Bounds on the spin states of a ligand-centred triangle of ions of spin 1, 1/2 and 1/2, with an extra electron

The cluster has six orbitals and nine electrons, with model parameters in eV:
- ion A: orbitals d₁ and d₂ at ε = −2.8; U = 4, J = 0.6
- ions B and C: orbital d₁ at ε = 0; U = 4
- ligand L: orbitals x and y at ε = −6; U = 3, J = 0.6
Each atom has Σ εᵢnᵢ + U Σ nᵢ↑nᵢ↓, plus Kanamori's (U − 5J/2)nᵢnⱼ − 2J Sᵢ·Sⱼ + J(c†ᵢ↑c†ᵢ↓cⱼ↓cⱼ↑ + h.c.) for each pair of its orbitals. The hopping −t Σσ (c†ᵢσ cⱼσ + h.c.) has t = 0.6 for A(d₁)–L(x); t = −0.3 for B(d₁)–L(x) and C(d₁)–L(x); t = 0.52 for B(d₁)–L(y); t = −0.52 for C(d₁)–L(y).

E(S) is this finite model's lowest energy with total spin S, measured from −11.4 eV, the rounded minimum without hopping. Which spin is lowest, and how much of the Hilbert space does a proof need?

Bounds are rounded outwards (lower ones down, upper ones up, after a tiny safety margin that can shift even round values). Differences and percentages come from the printed numbers.

Write n(s) for an atom with n electrons and spin s. The atomic multiplets used below are
- A: 2(1) at −3.4; 2(0) at −2.2 and −1; 3(1/2) at 0.6; 4(0) at 6.8
- B and C: 0(0) at 0; 1(1/2) at 0; 2(0) at 4
- L: 2(1) at −10.8; 2(0) at −9.6 and −8.4; 3(1/2) at −12; 4(0) at −12

Sort the states of spin S into classes by the multiplet on each atom, merging classes that differ by a symmetry of the bond pattern. If a state's parts have lengths xₖ, then ⟨H⟩ ≥ Σ fₖxₖ² − 2Σ τₖₗxₖxₗ, where fₖ is class k's atomic energy and τₖₗ, for l < k, is the norm of the hopping between two classes. So this comparison matrix's lowest eigenvalue bounds E(S) from below. H also conserves the parity of the electron count in each of {A(d₁), B(d₁), C(d₁), L(x), L(y)} and A(d₂), so each parity sector can have its own matrix, and E(S) is at least the least of their bounds. Numerically a lowest state lies in (odd, even) for S = 1/2 and (even, odd) for S = 3/2. There the matrix has 18 classes for S = 1/2 and five classes for S = 3/2, of which the table lists the main ones.

class | A B C L | f | τ to earlier rows, S = 1/2 | τ to earlier rows, S = 3/2 | x² at the bound, S = 3/2 | true weight
1 | 2(1) 2(0) 1(1/2) 4(0) | 0 | no such state | – | 0.547 | 0.627
2 | 3(1/2) 1(1/2) 1(1/2) 4(0) | 0 | – | – | 0.382 | 0.313
3 | 2(0) 2(0) 1(1/2) 4(0) | 1.2 | – | no such state | – | –
4 | 2(0) 2(0) 1(1/2) 4(0) | 2.4 | – | no such state | – | –
5 | 2(1) 2(0) 2(0) 3(1/2) | 4 | no such state | 0.735 to 1 | 0.017 | 0.020
6 | 3(1/2) 2(0) 0(0) 4(0) | 4 | – | no such state | – | –
7 | 3(1/2) 2(0) 1(1/2) 3(1/2) | 4 | 0.849 to 2, 0.600 to 3, 0.600 to 4, 0.849 to 6 | 0.600 to 1, 0.849 to 2 | 0.053 | 0.039
8 | 2(0) 2(0) 2(0) 3(1/2) | 5.2 | 0.735 to 3 | no such state | – | –
9 | 4(0) 1(1/2) 1(1/2) 3(1/2) | 6.2 | 0.600 to 2 | no such state | – | –
10 | 3(1/2) 2(0) 2(0) 2(1) | 9.2 | 0.849 to 7, 0.520 to 8 | 0.600 to 5, 0.849 to 7 | 0.0008 | 0.0007
11 | 3(1/2) 2(0) 2(0) 2(0) | 10.4 | 0.849 to 7, 0.300 to 8 | no such state | – | –
12 | 4(0) 2(0) 1(1/2) 2(1) | 11.4 | 0.600 to 7, 0.671 to 9 | no such state | – | –
13 | 3(1/2) 2(0) 2(0) 2(0) | 11.6 | 0.849 to 7, 0.300 to 8 | no such state | – | –
14 | 4(0) 2(0) 1(1/2) 2(0) | 12.6 | 0.600 to 7, 0.735 to 9 | no such state | – | –

With their entries unrounded, the whole matrices' lowest eigenvalues are at least −0.276 and −0.316. Next, keep all states below a cut in f. Alone they give an upper bound. Keeping their coupling to the rest, whose own block is replaced by floors from its comparison matrix, gives a lower bound. For S = 3/2 the cuts keep 4, 4, 14, 18 and 20 of 20 states. The last row is a verified diagonalization, and the others took 0.2 s in all.

method | E(1/2) | E(3/2)
classes by charge alone | ≥ −0.456 | ≥ −0.343
classes by multiplet | ≥ −0.401 | ≥ −0.343
classes by multiplet and parity | ≥ −0.356 | ≥ −0.316
cut at 1 eV | [−0.356, 0.001] | [−0.266, 0.001]
cut at 3 eV | [−0.342, 0.001] | [−0.266, 0.001]
cut at 6 eV | [−0.241, −0.229] | [−0.261, −0.254]
cut at 10 eV | [−0.237, −0.232] | [−0.261, −0.260]
cut at 16 eV | [−0.237, −0.236] | [−0.261, −0.260]
all states | [−0.2365, −0.2364] | [−0.2607, −0.2606]

For S = 3/2 the multiplet bound in the sector shown misses the last row's upper end by 0.0554 eV, or 21% of |E(3/2)|, which measures the gain from hopping. Making the true state's couplings between classes all negative changes nothing, so the slack comes from its parts not attaining the norms and floors. The ground state is a quartet, and the doublet is 24.1 to 24.3 meV higher. Given its upper bound, the rows down to the cut at 6 eV already exclude the other spin shown. Comparing the bounds by multiplet and parity with each other would wrongly favour S = 1/2.

With every hopping scaled, the bound by multiplet and parity and a numerical eigenvector give these brackets.

factor | E(1/2) | E(3/2) | width/|E(3/2)|
0.25 | [−0.0209, −0.0150] | [−0.0207, −0.0168] | 23%
0.5 | [−0.085, −0.059] | [−0.082, −0.066] | 24%
1.5 | [−0.839, −0.528] | [−0.675, −0.563] | 20%
2 | [−1.522, −0.935] | [−1.128, −0.954] | 18%